Quantum free energy of a pure quartic well at T = 1/3

With ħ and Boltzmann's constant 1, H = p²/2 + V on the whole line, and V = 4x⁴. Bound F = −T ln Z, where Z = tr e^(−H/T).

Bounds are rounded outwards (lower ones down, upper ones up), and the gaps between them come from the printed numbers, unless stated otherwise.

Take a Gaussian state centred at 0 with variances 7/40 in x and 10/7 in p. By Wick, ⟨x⁴⟩ = 147/1600, so ⟨H⟩ = 5/7 + 147/400 = 3029/2800. The variances' product is (n + ½)² = 1/4, and that Bose occupation n gives the entropy S = (n + 1)ln(n + 1) − n ln n = 0. Any state has ⟨H⟩ − TS ≥ F (Gibbs–Bogoliubov), so F ≤ 1.0818.

Oscillator states |n⟩ of frequency 14/5 have ⟨H⟩ = (75/98)n² + (1061/490)n + 1061/980, whose lowest values are 1.083, 4.013, 8.474, 14.466, 21.989. By Peierls's inequality their Boltzmann factors sum to at most Z, so all those with n ≤ 39 together give F ≤ 1.0827.

From below, V = 2x² − 1/4 + P with P = 4(x² − 1/4)² ≥ 0. Dropping P lowers every level, and leaves a harmonic well with floor −1/4 and ω² = 4. The floor plus T ln(2 sinh(ω/2T)), about −0.25000 + 0.99917, gives F ≥ 0.7491.

Golden–Thompson, tr e^(A+B) ≤ tr e^A e^B, puts F above its classical value: Z ≤ √(T/2π) ∫e^(−V/T). The first factor is 0.23033, and interval arithmetic puts the integral at most 0.9740, so F ≥ 0.4981. Keeping ω²x²/2 with the kinetic energy, for ω = 7/3, Mehler's kernel gives Z ≤ √(ω/(2π sinh(ω/T))) ∫exp((κx² − V)/T) with κ = ω²/2 − Tω tanh(ω/2T) ≈ 1.946. The first factor is 0.026025, and with κ unrounded the integral is at most 2.2592, so F ≥ 0.9445.

Jensen's inequality for paths about their centroid (Feynman–Hibbs) smears V with variance 1/(12T) = 1/4 into 4x⁴ + 6x² + 3/4. The same formula then bounds Z from below, with an integral of at least 0.04296, so F ≤ 1.5386. Binding paths to their centroid with frequency ω = 17/6 (Feynman–Kleinert) cuts the variance to v = (T/ω²)(u coth u − 1) ≈ 0.13502, where u = ω/2T, and adds T ln(sinh u/u) − ω²v/2 ≈ 0.1613. The potential is then about 4x⁴ + 3.240x² + 0.3801. Unrounded, it gives an integral of at least 0.16968, so F ≤ 1.0807.

Another split, picked for its gap in a larger basis, is V = (16/3)x² − 16/9 + P with P = 4(x² − 2/3)². Now keep P, and let Π project on the harmonic well's lowest states. The levels of ΠHΠ bound F from above. Replacing P by the smaller PΠ(ΠPΠ)⁻¹ΠP (Bazley–Fox) bounds it from below, and changes only finitely many harmonic levels, so the rest sum exactly. Gaps are relative to the estimated mean energy above V's minimum, Δ ≈ 1.06.
states | F ≥ | F ≤ | gap/Δ | time
2 | 1.057 | 1.098 | 3.9% | <0.01 s
4 | 1.057 | 1.079 | 2.1% | <0.01 s
6 | 1.05995 | 1.06083 | 0.083% | <0.01 s
8 | 1.06026 | 1.06046 | 0.019% | <0.01 s
12 | 1.0602703 | 1.0602757 | 0.00051% | <0.01 s
16 | 1.0602721 | 1.0602726 | 4.7×10⁻⁵% | <0.01 s
With 8 states the first levels lie in [1.0603, 1.0606], [3.7995, 3.7999], [7.44, 7.49], [11.63, 11.70], [16.07, 16.44]. With the first split, 12 states would leave an unrounded gap of 0.023% of Δ.

These are the bounds on F over a range of temperatures, with each simple method's parameters chosen anew.
T | harmonic: F ≥ | classical: F ≥ | Mehler: F ≥ | 16 states | Gaussian: F ≤ | Peierls: F ≤ | Hibbs: F ≤ | Kleinert: F ≤
4/3 | 0.450 | 0.606 | 0.824 | [0.889, 0.890] | 0.936 | 0.927 | 0.913 | 0.899
2/3 | 0.715 | 0.649 | 0.968 | [1.049, 1.050] | 1.075 | 1.074 | 1.140 | 1.066
1/3 | 0.749 | 0.498 | 0.944 | [1.060, 1.061] | 1.082 | 1.083 | 1.539 | 1.081
1/6 | 0.749 | 0.335 | 0.898 | [1.060, 1.061] | 1.082 | 1.083 | 3.565 | 1.082
1/12 | 0.749 | 0.211 | 0.856 | [1.060, 1.061] | 1.082 | 1.082 | 12.369 | 1.082